Heat-bath dynamics of the paths of a 3-state Markov chain

A doubly infinite sequence of the letters a, b, c is a stationary Markov chain, whose transition matrix is [[2,2,1], [3,1,1], [1,4,0]]/5. At rate 1 each site is redrawn given all the others. Bound the generator's gap Δ in equilibrium.

All bounds are rounded outwards (lower ones down, upper ones up). The percentage width comes from the printed bounds, as does the percentage after “at least”, which is rounded down.

Minus the generator is H = Σhᵢ, with projectors hᵢ = 1 − (conditional average over site i). In each context, with a dot for that site, the odds of a:b:c are
4:6:1 in a·a
2:1:2 in a·b
1:1:0 in a·c
6:3:1 in b·a
6:1:4 in b·b
3:1:0 in b·c
1:6:0 in c·a
1:2:0 in c·b
1:4:0 in c·c
The moves connect all fillings of 2 or more sites, so only constants are invariant.

Path coupling gives Δ ≥ κ if a one-site difference between two copies always heals faster, by κ, than it spreads. The same update rule extends to forbidden configurations, so the copies may pass through those. The difference heals at rate 1, and spreads at the total variation by which it shifts a neighbour's law. When the site beyond is a, b, c, that is:
difference | left | right | worst total
a/b | 19/55, 29/110, 4/21 | 27/110, 8/55, 1/4 | 131/220
a/c | 3/22, 3/20, 2/35 | 24/77, 7/15, 3/10 | 37/60
b/c | 2/5, 4/11, 2/15 | 39/70, 19/33, 11/20 | 161/165
So κ = 1 − 161/165 = 4/165.

On 2 free sites (in parentheses) between fixed ones, the slowest blocks of H are
a(aa,ab,ac,ba,bb,bc,ca,cb)a: [[980,−420,−70,−420,0,0,−70,0], [−280,812,−70,0,−154,0,0,−308], [−280,−420,1085,0,0,−385,0,0], [−280,0,0,658,−231,−77,−70,0], [0,−308,0,−462,1155,−77,0,−308], [0,0,−385,−462,−231,1078,0,0], [−280,0,0,−420,0,0,1360,−660], [0,−308,0,0,−154,0,−110,572]]/770, eigenvalues 0, 0.571, 0.931, 1.07, 1.43, …
a(aa,ab,ac,ba,bb,bc,ca,cb)b: [[408,−66,−132,−180,0,0,−30,0], [−132,462,−132,0,−66,0,0,−132], [−132,−66,363,0,0,−165,0,0], [−120,0,0,300,−30,−120,−30,0], [0,−132,0,−180,564,−120,0,−132], [0,0,−165,−180,−30,375,0,0], [−120,0,0,−180,0,0,520,−220], [0,−132,0,0,−66,0,−110,308]]/330, characteristic polynomial x(11x − 6)(11x − 16)(x − 2)³(75x² − 150x + 74), eigenvalues 0, 6/11, (15 − √3)/15, (15 + √3)/15, 16/11, …

A short certificate, checked exactly, is M = {h₁,h₂} + ΣᵢΣ_P aᵢ(P) Pᵢ ≥ 0, where h = ΣP, with one projector P for each context:
context | a₁, a₂ | 1 − Σa
a·a | 0.54, 0.28 | 0.18
a·b | 0.43, 0.39 | 0.18
a·c | 0.55, 0.27 | 0.18
b·a | 0.35, 0.47 | 0.18
b·b | 0.5, 0.32 | 0.18
b·c | 0.15, 0.67 | 0.18
c·a | 0.17, 0.65 | 0.18
c·b | 0, 0.82 | 0.18
c·c | 0.6, 0.22 | 0.18
The anticommutators have total weight 1 at distance 1, as in H², and farther terms commute and have products ≥ 0. So the translates of M add up to at most H² − 0.18H, and Δ ≥ 0.18.

The transfer matrix on a, b, c is [[2,2,1], [3,1,1], [1,4,0]]/5. From (5x + 1)²(x − 1) = 0 its top eigenvalue is 1, with left vector (8, 7, 3) and right (1, 1, 1). So P(aa) = 8/45, P(ab) = 8/45, P(ac) = 4/45, P(ba) = 7/30, P(bb) = 7/90, P(bc) = 7/90, P(ca) = 1/30, P(cb) = 2/15.

Upper bounds. A test function Σₓe^(ikx)uₓ gives Δ ≤ f/S, its Dirichlet form over its variance, per site. Below, [w] is 1 where the string w occurs and 0 elsewhere. For u = [b] − [c] at k = π, f sums probability × rate × |change|² over one direction of each move that contributes: a(b→a)a 8/75 × 4/11 × 1; a(b→a)b 8/225 × 2/5 × 1; a(b→a)c 8/225 × 1/2 × 1; a(c→a)a 4/225 × 4/11 × 1; a(c→a)b 16/225 × 2/5 × 1; a(c→b)a 4/225 × 6/11 × 4; a(c→b)b 16/225 × 1/5 × 4; b(b→a)a 7/150 × 3/5 × 1; b(b→a)b 7/450 × 6/11 × 1; b(b→a)c 7/450 × 3/4 × 1; b(c→a)a 7/450 × 3/5 × 1; b(c→a)b 14/225 × 6/11 × 1; b(c→b)a 7/450 × 3/10 × 4; b(c→b)b 14/225 × 1/11 × 4; c(b→a)a 2/25 × 1/7 × 1; c(b→a)b 2/75 × 1/3 × 1; c(b→a)c 2/75 × 1/5 × 1. S is the Fourier sum of the covariances at all distances, and both come from unrounded values. The best few distinct bounds from each length of string, with k the best multiple of π/2 or π/3 for each u:
u | mean | covariance at distance 0, 1, … | k | S | f | Δ ≤
[b] | 7/18 | 77/324, −119/1620, 161/8100 | π | 7/16 | 0.1788 | 0.409
[c] | 1/6 | 5/36, −1/36, 1/180 | π | 5/24 | 371/3300 | 0.540
[a] − [b] | 1/18 | 269/324, −257/1620, 49/1620 | π | 11/9 | 0.691 | 0.566
[b] − [c] | 2/9 | 41/81, −74/405, 107/2025 | π | 73/72 | 0.3597 | 0.355
[ba] | 7/30 | 161/900, −49/900, 7/4500 | π | 343/1200 | 0.240 | 0.840
[cb] | 2/15 | 26/225, −4/225, 4/1125 | π | 4/25 | 0.108 | 0.675
[bab] | 7/75 | 476/5625, −49/5625, 77/5625 | π | 1057/7500 | 0.150 | 1.07
[bcb] | 14/225 | 0.0584, −196/50625, 308/50625 | π | 469/5625 | 0.08337 | 1.000
Optimizing u on 2, 3, 4, 5, 6 sites (5, 14, 38, 104, 284 parameters, 0.6 s) gives Δ ≤ 0.3526, 0.34882, 0.34865, 0.34864, 0.34864 at k = π.

Lower bounds. Let εₘ be the least nonzero level of m consecutive terms with the worst fixed boundary. Terms more than 1 apart commute, so their products are ≥ 0, and ‖h‖ ≤ 1. Squaring the block and adding its translates, as Knabe did, then gives Δ ≥ (mεₘ − 1)/(m − 1). Gosset and Mozgunov's weights j(m + 1 − j) on the terms give (35/32)(ε₅ − 1/7) at m = 5. More flexibly, a semidefinite program makes Σᵢⱼhᵢhⱼ/(m − |i − j|) − γΣhᵢ/m + Y⊗1 − 1⊗Y ≥ 0 on the block, where Y acts on the excited states of m − 1 terms, within each class of strings that they connect. Over all translates Y cancels and only distant products are missing, so H² ≥ γH and Δ ≥ γ.
m | largest matrix | εₘ ≥ | that boundary | Knabe | Gosset–Mozgunov | unknowns in Y | γ | seconds
2 | 8 | 6/11 | a…b | 1/11 | 1/11 | 17 | 0.291 | 0.06
3 | 22 | 0.4456 | a…a | 0.1684 | 0.202 | 178 | 0.3455 | 0.1
4 | 60 | 0.4087 | a…c | 0.2116 | 0.248 | 1470 | 0.34842 | 2
5 | 164 | 0.3894 | a…c | 0.236 | 0.269 | – | not run | 0.09

What mattered at m = 4. Each version of that inequality is limited by a worst block state (uncertified), whose products at distance 0, 1, … add up to about the best γ, in units of its energy. With Y = 0 it has 16, 38, 34, 12% of its energy on successive terms, whereas Y forces equal shares.
version | % of its energy in the leading contexts | products by distance | γ
Y = 0 | a·b: 29, a·a: 25, b·a: 13, b·b: 11, the rest: 22 | 1.000, −0.794, 0.010, 0.0003 | 0.216
no products beyond distance 1 | a·b: 30, a·a: 26, b·a: 15, b·b: 14, the rest: 15 | 1.000, −0.684 | 0.315
full | a·b: 28, a·a: 26, b·a: 15, b·b: 14, the rest: 17 | 1.000, −0.664, 0.012, 0.001 | 0.34842

So 0.34842 ≤ Δ ≤ 0.34864, a width of 0.063% of the upper bound. The level ε₅ exceeds Δ by at least 11%.